Raising a lower bound with batches of operators: 7 electrons in 6 orbitals of the radical O[CH]S with its H4–O–C–S dihedral at 90°

The radical CH₃OS (SMILES O[CH]S), turned about its O–C bond so that the dihedral H4–O–C–S is 90° (from 33°). Bond lengths in Å: O–C 1.35; C–H5 1.08. We keep 7 electrons in 6 localized ROHF/cc-pVDZ orbitals of the doublet, and freeze the other 26. Filled in the mean field: 1 = σ(O–C), 2 = σ(C–H5), 3 = p(O). Half filled: 4 = sp(C). Empty: 5 = σ*(O–C), 6 = σ*(C–H5).

Let a_p and b_p remove an up and a down electron from orbital p, and E_pq = a_p†a_q + b_p†b_q. Then H = Σ h_pq E_pq + ½ Σ (pq|rs) (E_pq E_rs − δ_qr E_ps) is defined by these rounded integrals, with h_pq = h_qp and (pq|rs) = (qp|rs) = (rs|pq). Any others are set to zero. That can drop small repulsion integrals. With that and the rounding, this H is only a model of the active space. Energies are in millihartree.
h11 = −4309, h22 = −3234, h33 = −3421, h44 = −2750, h55 = −3047, h66 = −2324, h12 = −146, h13 = −43, h14 = 54, h15 = −164, h16 = −6, h23 = −82, h24 = 1, h25 = 135, h26 = −359, h34 = 12, h35 = −3, h36 = 38, h45 = 43, h46 = 38, h56 = 57
(11|11) = 846, (11|22) = 394, (11|33) = 643, (11|44) = 443, (11|55) = 715, (11|66) = 406, (22|22) = 713, (22|33) = 292, (22|44) = 455, (22|55) = 445, (22|66) = 641, (33|33) = 748, (33|44) = 331, (33|55) = 560, (33|66) = 298, (44|44) = 527, (44|55) = 475, (44|66) = 446, (55|55) = 680, (55|66) = 452, (66|66) = 632
(13|13) = 59, (14|14) = 19, (15|15) = 176, (24|24) = 42, (25|25) = 27, (26|26) = 149, (35|35) = 26, (45|45) = 32, (46|46) = 28, (56|56) = 26
(11|14) = −22, (11|15) = 89, (11|23) = 16, (11|25) = −45, (11|26) = 88, (11|36) = −15, (11|45) = −25, (11|46) = −22, (22|13) = 17, (22|15) = −81, (22|16) = 25, (22|24) = −18, (22|26) = 18, (22|34) = 19, (22|36) = 21, (22|45) = 26, (22|46) = 22, (33|14) = −23, (33|15) = 160, (33|25) = −34, (33|26) = 42, (33|34) = −37, (33|36) = −40, (33|45) = −28, (44|14) = 18, (44|15) = −75, (44|24) = 30, (44|26) = 98, (44|34) = 18, (55|14) = −15, (55|15) = 27, (55|25) = −29, (55|26) = 107, (55|46) = −19, (66|15) = −83, (66|16) = 18, (66|24) = −19, (66|34) = 17, (66|36) = 21, (66|45) = 20, (66|46) = 15
(13|35) = 29, (14|15) = −18, (14|45) = −17, (15|26) = −35, (15|34) = −24, (15|36) = −22, (15|45) = −16, (16|56) = −16, (24|26) = 17, (24|46) = 21, (25|56) = 21, (26|46) = −19

E₀ is the lowest energy of this finite-basis H for 7 electrons with total spin 1/2. ⟨H⟩ is linear in the moments γ_pq = ⟨E_pq⟩ and Γ(pq|rs) = ⟨E_pq E_rs⟩ − δ_qr γ_ps, the spin-free one- and two-electron reduced density matrices (RDMs). As H is real, we can take the state to be real, with γ_pq = γ_qp and Γ(pq|rs) = Γ(rs|pq) = Γ(qp|sr). Minimizing ⟨H⟩ over all values of the moments that meet a chosen set of necessary conditions is a semidefinite program, and gives a lower bound (the variational 2-RDM method, or bootstrap).

Our operators are the excitations E_pq, the triplet excitations M_pq = √6 b_p†a_q, the singlet pairs S_pq = b_q a_p + b_p a_q, the triplet pairs T_pq = √6 a_q a_p, the hole pairs S† and T†, and c_p = √2 a_p and c†. The square roots only clear fractions. Averaging a state over all directions of its spin leaves γ and Γ unchanged, so we always do so, for trial states too. Then γ and Γ determine the averages of our operators' products.

The N-representability conditions that we impose are:
- Sum rules, two for the number of electrons and one for the total spin: Σ γ_pp = 7, Σ_r Γ(pq|rr) = 6γ_pq and Σ Γ(pq|qp) = −12.
- Box bounds: 0 ≤ γ_pp ≤ 2, 0 ≤ Γ(pp|qq) ≤ 4, and any other γ is within ±1 and Γ within ±2.
- ⟨A†A⟩ ≥ 0 for each single operator A above.
- The square O†O has ⟨O†O⟩ ≥ 0 for every real combination O of the operators in a chosen basis, so that their moment matrix ⟨A†B⟩ is positive semidefinite. It has a block for each type of operator, and the constant 1 counts as type E. Complete blocks give the P (S, T), Q (S†, T†) and G (E, M) conditions.

This H is small enough to diagonalize, so we do that first. To make a trial state, we take the main kets of the exact lowest state, and optimize and round their amplitudes. This trial state, which we don't normalize, gives an upper bound. In its kets, pq creates the singlet pair a_p†b_q† + a_q†b_p†, pp creates a_p†b_p†, and a lone p creates a_p†.
ψ = 200|11 22 33 4⟩ − 16|11 33 66 4⟩ + 15|11 22 44 3⟩ − 15|22 33 55 4⟩ − 8|11 22 33 6⟩ − 7|16 22 33 4⟩ + 6|11 33 46 2⟩ + 4|11 25 33 4⟩ + 4|11 33 44 2⟩ − 4|22 33 45 1⟩ − 3|11 22 55 4⟩ − 3|11 33 66 2⟩ + 2|11 26 33 4⟩ + 2|11 33 44 6⟩ − 2|11 33 55 4⟩ − 2|15 22 33 4⟩ + 2|15 22 36 4⟩ + 2|15 26 33 4⟩ − 2|22 33 44 5⟩ − 2|22 33 55 1⟩ + |11 22 34 6⟩ − |12 33 55 4⟩ − |22 44 55 3⟩ + |33 55 66 4⟩
Its energy is U ≈ −14814.086, and its correlation energy, counted from the determinant of its most occupied natural orbitals, is 30. The orbitals hold 1.98, 1.98, 1.99, 1.00, 0.01 and 0.02 electrons, each rounded separately. By the gap we mean U minus the lower bound, and by a gain or loss a rise or fall of the lower bound. We also solve with complete blocks beforehand, and use that bound and E₀ to judge our progress and decide when to stop.

We start from the 99 operators that come nearest to annihilating ψ, and add 7 by a quick search that, after each solve, takes the candidate with the highest estimated gain per operator. That gives this basis:
Block E: all but the constant, E11, E41, E42, E43, E52, E53, E54, E61, E62, E63 and E64
Block M: all but M41, M42, M43, M51, M52, M53, M54, M61, M63 and M64
Block S: all but S11, S12, S13, S14, S22, S23, S24, S33 and S34
Block S†: all but S45†, S46†, S56† and S66†
Block T: all but T12, T13, T14, T23, T24 and T34
Block T†: all but T45†, T46† and T56†
Block c: c5, c6
Block c†: c1†, c2†, c3†
The bound is then −14856.3.

For a large molecule, one solve for each operator is too slow, so here we add batches of up to 6. A candidate is an operator or small group that would give its block a negative eigenvalue at the minimizer, and its square is that of the lowest eigenvector. In each round we shortlist up to 80 candidates, by cheap estimates that use ψ. Choices are made before rounding, and ties or very near ties are broken arbitrarily. Gains, losses and computed bounds follow from the rounded gaps, so a very small gain or loss shows as zero. Moments, matrix entries, weights and other diagnostics are each rounded from unrounded values, so they can disagree in the last digits, or show as zero when small. Numbers are computed in floating point unless they are called proved. Proved bounds are rounded outwards, and the windows between them come from the printed numbers, as do percentages. By the minimizer we mean the optimal moments, taken near their analytic centre if they aren't unique.

If a square averages to −v at the minimizer, forcing it up to zero should raise the bound by about kv²/2, where k is its stiffness. A new operator often gains more than that, since it allows other squares too. One extra solve gives the stiffness of every square: 1/k = gᵀ(∇²Φ)⁻¹g, where g is the gradient of that average with respect to the independent moments, and Φ = −μ Σ log det is the interior-point solver's barrier, summed over the blocks and scalar inequalities, at the central path's point with μ = gap/200.

Candidates can overlap, if they push the minimizer the same way. With C_ij = g_iᵀ(∇²Φ)⁻¹g_j, the overlap of two is C_ij/√(C_ii C_jj), and a batch's joint estimate is the maximum of w·v − wᵀCw/2 over weights w ≥ 0. We fill batches in several ways: by violation per operator, by estimate per operator, by whatever adds most to the joint estimate per operator, and by estimate within each of the two most promising blocks, if that gives a full batch that is new. To offset the factors √6, we divide the violations in blocks M, T and T† by 3 before comparing them. We then solve again for each batch and keep the best. The gains of single candidates and pairs are shown only for comparison, and the pairs are mostly those with the lowest and highest overlaps.

The dual solution is a certificate: it writes ⟨H⟩ as the bound plus nonnegative terms, such as weighted squares. A term's slack is its value in ψ, so the slacks add up to the gap and show where the bound, or ψ, falls short. In a tight certificate, an operator's square can therefore have a large weight only if the operator nearly annihilates ψ. A certificate's split into squares isn't unique, so squares that we quote in different places can come from different splits.

Round 1. The gap is 42.2.
Terms with most slack, taking at most one from each block: the square of E15 − 0.73 E26 − 0.53 E34 − 0.49 E36 + … with weight 149 has 16; the square of M26 − 0.28 M46 + 0.22 M12 + 0.22 M24 + … with weight 152 has 6.
The candidates in any of the batches:
add | lowest eigenvector of the enlarged matrix | eigenvalue −v | eigenvector's square in ψ | k | kv²/2 | gain
1 | 0.5 E66 + 0.4 E22 − 0.3 E55 − 0.6 + … | −0.0048 | 0.0052 | 62000 | 0.7 | 3.9
E11 | 0.5 E55 − 0.5 E66 + 0.5 E11 − 0.4 E22 + … | −0.021 | 0.0062 | 3600 | 0.8 | 3.9
E41 | 0.7 E15 + 0.6 E45 − 0.2 E41 + 0.2 E31 + … | −0.048 | 0.043 | 29 | <0.1 | 3.1
E43 | 0.8 E15 − 0.3 E44 − 0.3 E43 + 0.2 E33 + … | −0.074 | 0.051 | 99 | 0.3 | 5.5
E52 | 0.7 E16 + 0.6 E25 + 0.2 E44 + 0.1 E52 + … | −0.031 | 0.026 | 510 | 0.2 | 1.9
E62 | 0.7 E15 − 0.6 E26 + 0.2 E46 − 0.2 E62 + … | −0.065 | 0.038 | 120 | 0.3 | 8.1
E64 | 0.5 E26 − 0.4 E24 + 0.3 E44 − 0.2 E64 + … | −0.025 | 0.047 | 79 | <0.1 | 1.8
M41 | 0.6 M35 + 0.5 M15 − 0.4 M31 + 0.3 M41 + … | −0.19 | 0.17 | 1.0 | <0.1 | 3.3
M52 | 0.8 M25 − 0.5 M16 − 0.2 M45 − 0.1 M52 + … | −0.052 | 0.046 | 180 | 0.2 | 1.4
S11 | 0.7 S55 − 0.5 S45 + 0.3 S66 + 0.1 S11 + … | −0.034 | 0.020 | 7.2 | <0.1 | 0.9
S12 | 0.7 S26 − 0.6 S46 + 0.3 S45 + 0.08 S12 + … | −0.010 | 0.010 | 26 | <0.1 | 0.1
S14 | 0.8 S45 + 0.4 S55 − 0.2 S14 − 0.2 S56 + … | −0.033 | 0.034 | 5.5 | <0.1 | 1.0
S22 | 0.7 S66 + 0.6 S55 + 0.3 S44 + 0.2 S22 + … | −0.084 | 0.041 | 290 | 1.0 | 3.1
S23 | 0.8 S26 − 0.5 S46 − 0.09 S35 + 0.04 S23 + … | −0.0023 | 0.0063 | 340 | <0.1 | 0.0
S24 | 0.6 S66 − 0.5 S26 + 0.3 S55 − 0.2 S24 + … | −0.026 | 0.034 | 310 | 0.1 | 0.9
S45† | 0.6 S11† + 0.5 S13† + 0.4 S14† − 0.4 S45† + … | −0.17 | 0.11 | 0.67 | <0.1 | 5.6
S46† | 0.6 S44† − 0.5 S22† − 0.4 S24† − 0.3 S46† + … | −0.066 | 0.043 | 11 | <0.1 | 1.2
T12 | 0.7 T15 + 0.6 T26 + 0.3 T56 − 0.05 T12 + … | −0.0054 | 0.0083 | 88 | <0.1 | 0.1
Some pairs of them:
one | other | overlap | gain from both
1 | E11 | 0.83 | 3.9
E62 | T12 | −0.74 | 8.1
M41 | S23 | 0.00 | 3.4
M41 | S45† | 0.99 | 6.8
The batches:
filled by | candidates | sum of estimates | joint estimate | gain
most violated | S45†; S22; E43; S46†; E62; M41 | 1.6 | 1.5 | 21.3
highest estimates | S22; E11; 1; E43; E62; M52 | 3.3 | 2.5 | 20.1
best joint estimate | S22; E11; E43; E62; T12; E64 | 2.4 | 2.8 | 21.1
block E only | E11; 1; E43; E62; E52; E41 | 2.3 | 1.6 | 22.0
block S only | S22; S24; S11; S14; S12; S23 | 1.1 | 1.1 | 7.1
We keep the constant, E11, E41, E43, E52 and E62. The sum E11 + E55 counts the electrons in σ(O–C) and σ*(O–C) together, and that number fluctuates much less than its parts: its variance is 0.0047 in ψ, against 0.026 for E11 alone. The new certificate has E11 in the square of E55 + 0.98 E11 − 0.9 E15 − 2.97 + …, with weight 70.

Round 2. The gap is 20.23.
Slack in each block or other part of the certificate, leaving out any that rounds to zero: E 11.0, M 5.9, S 0.7, S† 2.2, T† 0.4.
Terms with most slack: the square of E22 + 0.99 E66 − 0.86 E15 − 2.34 + … with weight 142 has 3.6; the square of M26 − 0.4 M46 − 0.35 M15 + 0.29 M24 + … with weight 93 has 2.6; the square of S11† + 0.43 S33† + 0.32 S22† + 0.26 S16† + … with weight 106 has 1.3.
The off-diagonal moments that lower the minimizer's energy most, relative to ψ, are Γ(26|26) = −0.21 (−0.16 in ψ; coefficient 149 in ⟨H⟩, counting every term with this moment), Γ(15|36) = 0.18 (0.04 in ψ; coefficient −44 in ⟨H⟩) and Γ(15|15) = −0.178 (−0.148 in ψ; coefficient 176 in ⟨H⟩).
The candidates in any of the batches:
add | eigenvector | −v | in ψ | k | kv²/2 | gain
E42 | 0.6 E46 − 0.4 E32 + 0.4 E25 + 0.1 E42 + … | −0.020 | 0.010 | 320 | 0.06 | 0.76
E63 | 0.9 E15 + 0.3 E13 + 0.2 E24 − 0.1 E63 + … | −0.019 | 0.014 | 440 | 0.08 | 2.64
M41 | 0.5 M45 − 0.4 M31 + 0.4 M15 + 0.1 M41 + … | −0.016 | 0.031 | 1200 | 0.15 | 0.32
S11 | 0.8 S55 + 0.4 S44 + 0.3 S66 + 0.07 S11 + … | −0.0081 | 0.010 | 5.6 | <0.01 | 0.06
S12 | 0.8 S26 − 0.5 S46 − 0.3 S15 + 0.06 S12 + … | −0.0067 | 0.0041 | 8400 | 0.19 | 0.30
S14 | 0.6 S55 + 0.5 S45 − 0.3 S16 − 0.2 S14 + … | −0.020 | 0.027 | 7.0 | <0.01 | 0.51
S22 | 0.7 S66 + 0.5 S55 + 0.3 S44 + 0.1 S22 + … | −0.044 | 0.021 | 1200 | 1.2 | 1.70
S23 | 0.7 S46 − 0.6 S26 + 0.3 S55 − 0.03 S23 + … | −0.0016 | 0.0091 | 5500 | 0.01 | 0.03
S24 | 0.6 S46 + 0.6 S26 − 0.4 S66 + 0.1 S24 + … | −0.0060 | 0.011 | 2700 | 0.05 | 0.14
S45† | 0.6 S14† + 0.4 S11† − 0.3 S22† − 0.2 S45† + … | −0.023 | 0.027 | 18 | <0.01 | 0.62
S46† | 0.7 S44† − 0.4 S24† + 0.3 S23† − 0.2 S46† + … | −0.045 | 0.022 | 560 | 0.57 | 1.20
S56† | 0.9 S13† + 0.4 S15† − 0.2 S26† − 0.1 S56† + … | −0.023 | 0.014 | 1.5 | <0.01 | 0.34
T12, T24 | T26 + 0.1 T25 − 0.1 T16 − 0.1 T46 + … | −0.015 | 0.014 | 1500 | 0.17 | 0.27
T46† | 0.9 T36† + 0.3 T26† + 0.2 T23† − 0.09 T46† + … | −0.010 | 0.0028 | 1400 | 0.07 | 0.16
Some pairs of them:
one | other | overlap | gain from both
E42 | S23 | 0.63 | 0.76
E42 | S45† | 0.89 | 1.78
M41 | S45† | 0.04 | 0.87
T12, T24 | T46† | −0.25 | 0.64
The batches:
filled by | candidates | sum of estimates | joint estimate | gain
most violated | S46†; S22; S45†; S56†; E42; S14 | 1.83 | 1.7 | 5.08
highest estimates | S22; S46†; S12; M41; T12, T24 | 2.28 | 2.0 | 3.24
best joint estimate | S22; S46†; M41; S12; T46†; E63 | 2.26 | 2.1 | 6.03
block S only | S22; S12; S24; S23; S14; S11 | 1.45 | 1.4 | 4.07
We keep E63, M41, S12, S22, S46† and T46†.

Round 3. The gap is 14.20.
Slack by part: E 6.2, M 4.1, S 1.6, S† 1.8, T† 0.5.
The candidates in any of the batches:
add | eigenvector | −v | in ψ | k | kv²/2 | gain
E54 | 0.8 E14 + 0.4 E15 + 0.3 E36 − 0.1 E54 + … | −0.014 | 0.017 | 970 | 0.10 | 0.59
E61 | 0.6 E25 − 0.4 E11 + 0.4 E66 + 0.07 E61 + … | −0.0082 | 0.0045 | 110 | <0.01 | 1.55
M42 | 0.7 M26 + 0.5 M32 + 0.3 M25 − 0.06 M42 + … | −0.0039 | 0.0051 | 1100 | 0.01 | 0.12
S11 | 0.9 S55 + 0.4 S66 + 0.3 S44 + 0.09 S11 + … | −0.016 | 0.0084 | 2.2 | <0.01 | 0.29
S14 | 0.6 S55 + 0.6 S45 − 0.3 S16 − 0.2 S14 + … | −0.020 | 0.026 | 2.9 | <0.01 | 0.71
S23 | 0.8 S66 + 0.4 S55 − 0.3 S26 − 0.022 S23 + … | −0.00089 | 0.0091 | 8100 | <0.01 | 0.05
S24 | 0.7 S66 − 0.5 S26 − 0.4 S46 − 0.1 S24 + … | −0.018 | 0.010 | 1500 | 0.24 | 0.98
S33 | 0.6 S55 + 0.4 S44 + 0.4 S46 + 0.018 S33 + … | −0.0011 | 0.015 | 5700 | <0.01 | 0.04
S34 | 0.7 S44 − 0.5 S56 + 0.4 S55 + 0.1 S34 + … | −0.010 | 0.0057 | 2.4 | <0.01 | 0.09
S45† | 0.7 S14† + 0.5 S11† + 0.3 S44† − 0.2 S45† + … | −0.014 | 0.016 | 79 | 0.01 | 0.55
S66† | 0.9 S22† − 0.2 S33† + 0.2 S11† + 0.1 S66† + … | −0.013 | 0.0060 | 5.7 | <0.01 | 0.64
T12, T24 | 0.9 T26 + 0.3 T15 − 0.2 T46 − 0.1 T16 + … | −0.011 | 0.0094 | 3700 | 0.22 | 0.40
T56† | 0.9 T15† + 0.3 T26† − 0.2 T12† + 0.06 T56† + … | −0.018 | 0.0043 | 52 | 0.01 | 1.45
Some pairs of them:
one | other | overlap | gain from both
E61 | S34 | 0.00 | 1.64
E61 | S66† | 0.51 | 1.98
M42 | S45† | −0.78 | 0.67
S11 | S66† | 0.96 | 1.00
The batches:
filled by | candidates | sum of estimates | joint estimate | gain
most violated | S14; S24; S11; E54; S45†; S66† | 0.35 | 0.36 | 3.84
highest estimates | S24; T12, T24; E54; M42; T56† | 0.58 | 0.72 | 2.97
best joint estimate | S24; T12, T24; E54; E61; T56† | 0.57 | 0.83 | 3.33
block S only | S24; S33; S23; S14; S11; S34 | 0.24 | 0.24 | 2.51
We keep E54, S11, S14, S24, S45† and S66†.

Round 4. The gap is 10.36.
Slack by part: E 4.1, M 2.0, S 1.7, S† 2.0, T† 0.6.
Terms with most slack: the square of E22 + 0.89 E66 + 0.8 E44 − 1.91 + … with weight 60 has 1.3; the square of M11 + 0.77 M55 − 0.41 M26 + 0.21 M66 + … with weight 79 has 1.0.
The candidates in any of the batches:
add | eigenvector | −v | in ψ | k | kv²/2 | gain
E42 | 0.7 E46 − 0.3 E45 − 0.3 E32 + 0.1 E42 + … | −0.0054 | 0.0075 | 6600 | 0.10 | 0.21
E61 | 0.6 E25 − 0.4 E11 + 0.4 E66 + 0.06 E61 + … | −0.0076 | 0.0037 | 21000 | 0.61 | 1.14
E64 | 0.6 E25 + 0.4 E14 + 0.3 E44 − 0.1 E64 + … | −0.0059 | 0.0066 | 2000 | 0.03 | 0.19
M51 | 0.8 M15 − 0.3 M36 + 0.3 M26 − 0.09 M51 + … | −0.021 | 0.013 | 2.8 | <0.01 | 1.03
M52 | 0.7 M22 − 0.6 M55 + 0.2 M36 + 0.04 M52 + … | −0.0058 | 0.0064 | 4000 | 0.07 | 0.21
S23 | 0.8 S66 − 0.4 S26 + 0.4 S55 − 0.03 S23 + … | −0.0012 | 0.0039 | 31000 | 0.02 | 0.11
S33 | S55 + 0.1 S16 + 0.1 S45 + 0.03 S33 + … | −0.0032 | 0.0038 | 8100 | 0.04 | 0.15
S34 | 0.7 S44 − 0.4 S56 + 0.3 S55 + 0.1 S34 + … | −0.0075 | 0.0033 | 3.2 | <0.01 | 0.06
T12, T24 | 0.8 T26 + 0.5 T15 − 0.09 T46 + 0.09 T56 + … | −0.0075 | 0.0055 | 7300 | 0.21 | 0.33
T56† | 0.9 T15† + 0.4 T26† − 0.2 T12† + 0.06 T56† + … | −0.016 | 0.0035 | 83 | 0.01 | 1.53
Some pairs of them:
one | other | overlap | gain from both
M51 | S23 | 0.00 | 1.13
M51 | T56† | −0.98 | 2.73
M52 | T12, T24 | 0.20 | 0.47
S34 | T56† | 0.19 | 1.60
The batches:
filled by | candidates | sum of estimates | joint estimate | gain
most violated | E61; S34; M51; E64; E42; T56† | 0.75 | 1.1 | 3.77
highest estimates | E61; T12, T24; E42; M52; S33 | 1.03 | 0.86 | 1.81
best joint estimate | E61; T12, T24; S33; E42; S23 | 0.98 | 0.86 | 1.71
We keep E42, E61, E64, M51, S34 and T56†.

Round 5. The gap is 6.59.
Slack by part: E 2.3, M 1.4, S 1.0, S† 1.1, T† 0.8.
Terms with most slack: the square of E15 − 0.28 E44 − 0.22 E22 + 1.1 + … with weight 474 has 0.6; the square of M26 − 0.79 M15 − 0.2 M66 − 0.14 M32 + … with weight 96 has 0.6; the square of T26† − 0.3 T15† + 0.21 T36† + 0.14 T16† + … with weight 98 has 0.42.
Off the diagonal, the energy is lowered most by γ26 = −0.006 (−0.009 in ψ; coefficient −718 in ⟨H⟩), Γ(26|26) = −0.173 (−0.157 in ψ; coefficient 149 in ⟨H⟩), Γ(15|26) = 0.070 (0.039 in ψ; coefficient −70 in ⟨H⟩) and Γ(11|25) = 0.099 (0.078 in ψ; coefficient −90 in ⟨H⟩).
The candidates in any of the batches:
add | eigenvector | −v | in ψ | k | kv²/2 | gain
E53 | 0.9 E35 + 0.2 E24 + 0.2 E46 + 0.03 E53 + … | −0.0016 | 0.0025 | 14000 | 0.02 | 0.05
M43 | 0.7 M33 + 0.5 M66 + 0.2 M11 − 0.06 M43 + … | −0.0035 | 0.0053 | 4100 | 0.03 | 0.04
M52 | 0.8 M55 − 0.6 M22 − 0.1 M35 − 0.04 M52 + … | −0.0052 | 0.0056 | 6100 | 0.08 | 0.16
M53 | 0.9 M35 − 0.2 M31 − 0.1 M26 − 0.03 M53 + … | −0.0039 | 0.0037 | 5900 | 0.04 | 0.10
M54 | 0.7 M15 + 0.3 M55 + 0.3 M66 + 0.03 M54 + … | −0.0019 | 0.0051 | 14000 | 0.03 | 0.10
M61 | 0.7 M66 − 0.4 M11 − 0.3 M55 + 0.05 M61 + … | −0.0059 | 0.0070 | 3100 | 0.05 | 0.13
M64 | 0.7 M66 + 0.5 M26 + 0.3 M15 + 0.04 M64 + … | −0.0043 | 0.0074 | 5800 | 0.05 | 0.14
S33 | 0.9 S55 + 0.3 S66 − 0.1 S25 + 0.03 S33 + … | −0.0033 | 0.0051 | 13000 | 0.07 | 0.14
S56† | 0.4 S26† − 0.4 S13† + 0.4 S22† + 0.03 S56† + … | −0.0010 | 0.0011 | 31000 | 0.02 | 0.04
Some pairs of them:
one | other | overlap | gain from both
E53 | M53 | 0.09 | 0.15
M43 | M64 | 0.41 | 0.22
M54 | M64 | 0.40 | 0.24
S33 | S56† | −0.11 | 0.20
The batches:
filled by | candidates | sum of estimates | joint estimate | gain
most violated | S33; M61; M52; E53; M64; M53 | 0.31 | 0.28 | 0.74
highest estimates | M52; S33; M61; M64; M53; M54 | 0.32 | 0.28 | 0.78
best joint estimate | M52; S33; M64; M61; S56†; M53 | 0.31 | 0.30 | 0.75
block M only | M52; M61; M64; M53; M54; M43 | 0.28 | 0.23 | 0.77
We keep M52, M53, M54, M61, M64 and S33. To see why M35 and M53 go together, note that M35|11 22 55 4⟩ = −M53|11 22 33 4⟩. These kets have amplitudes −3 and 200 in ψ, so they cancel in M35 − 0.015 M53. Its square averages to 0.00068 in ψ, against 0.0020 for M35 alone.

With 30 operators added, the bound is −14819.90 and the gap is 5.81. We stop here, because little is left to gain in this way.

To judge what completing one block would gain, we can add up kv²/2 over the negative eigenvectors that it would have at the last minimizer:
block | lowest eigenvalue | Σ kv²/2 | gain
E | −0.0010 | 0.01 | 0.04
M | −0.0041 | 0.08 | 0.26
S | −0.00044 | <0.01 | 0.04
S† | −0.0012 | 0.02 | 0.05
T | −0.00076 | 0.01 | 0.01
T† | −0.00059 | <0.01 | 0.01
Completing every block, which gives all of P, Q and G, would leave a gap of 5.45. Adding the T1 and T2 conditions as well, ⟨O†O + OO†⟩ ≥ 0 for every cubic O, would leave 0.995.

The sum-of-squares certificate for the conditions that we chose, rounded to rational numbers and verified in exact arithmetic, proves E₀ ≥ −14819.90. These are some of its main squares:
weight | operator | slack
560 | E15 − 0.34 E22 − 0.33 E66 + 1.14 + … | 0.6
236 | E66 + 0.99 E22 + 0.3 E44 − 1.94 + … | 0.5
172 | M26 − 0.13 M32 − 0.08 M62 + 0.08 M24 + … | 0.4
139 | E26 + 0.51 E36 − 0.22 E32 − 0.55 + … | 0.3
123 | M15 + 0.12 M34 + 0.09 M35 − 0.08 M51 + … | 0.4
74 | S22† − 0.33 S23† − 0.26 S36† + 0.13 S44† + … | 0.3
The sum E22 + E66 counts the electrons in σ(C–H5) and σ*(C–H5) together, and that number fluctuates much less than its parts: its variance is 0.0063 in ψ, against 0.029 for E22 alone.
The sum E22 + E66 counts the electrons in σ(C–H5) and σ*(C–H5) together, and that number fluctuates much less than its parts: its variance is 0.0063 in ψ, against 0.032 for E66 alone.
Note that M26|11 33 66 4⟩ = −M62|11 22 33 4⟩. These kets have amplitudes −16 and 200 in ψ, so they cancel in M26 − 0.08 M62. Its square averages to 0.0040 in ψ, against 0.041 for M26 alone.

With the trial state, we have proved −14819.90 ≤ E₀ ≤ −14814.08, a window of 5.82, or 19% of ψ's correlation energy. Our earlier diagonalization gave E₀ ≈ −14814.87, so the lower bound is off by 5.03 and the upper by 0.79.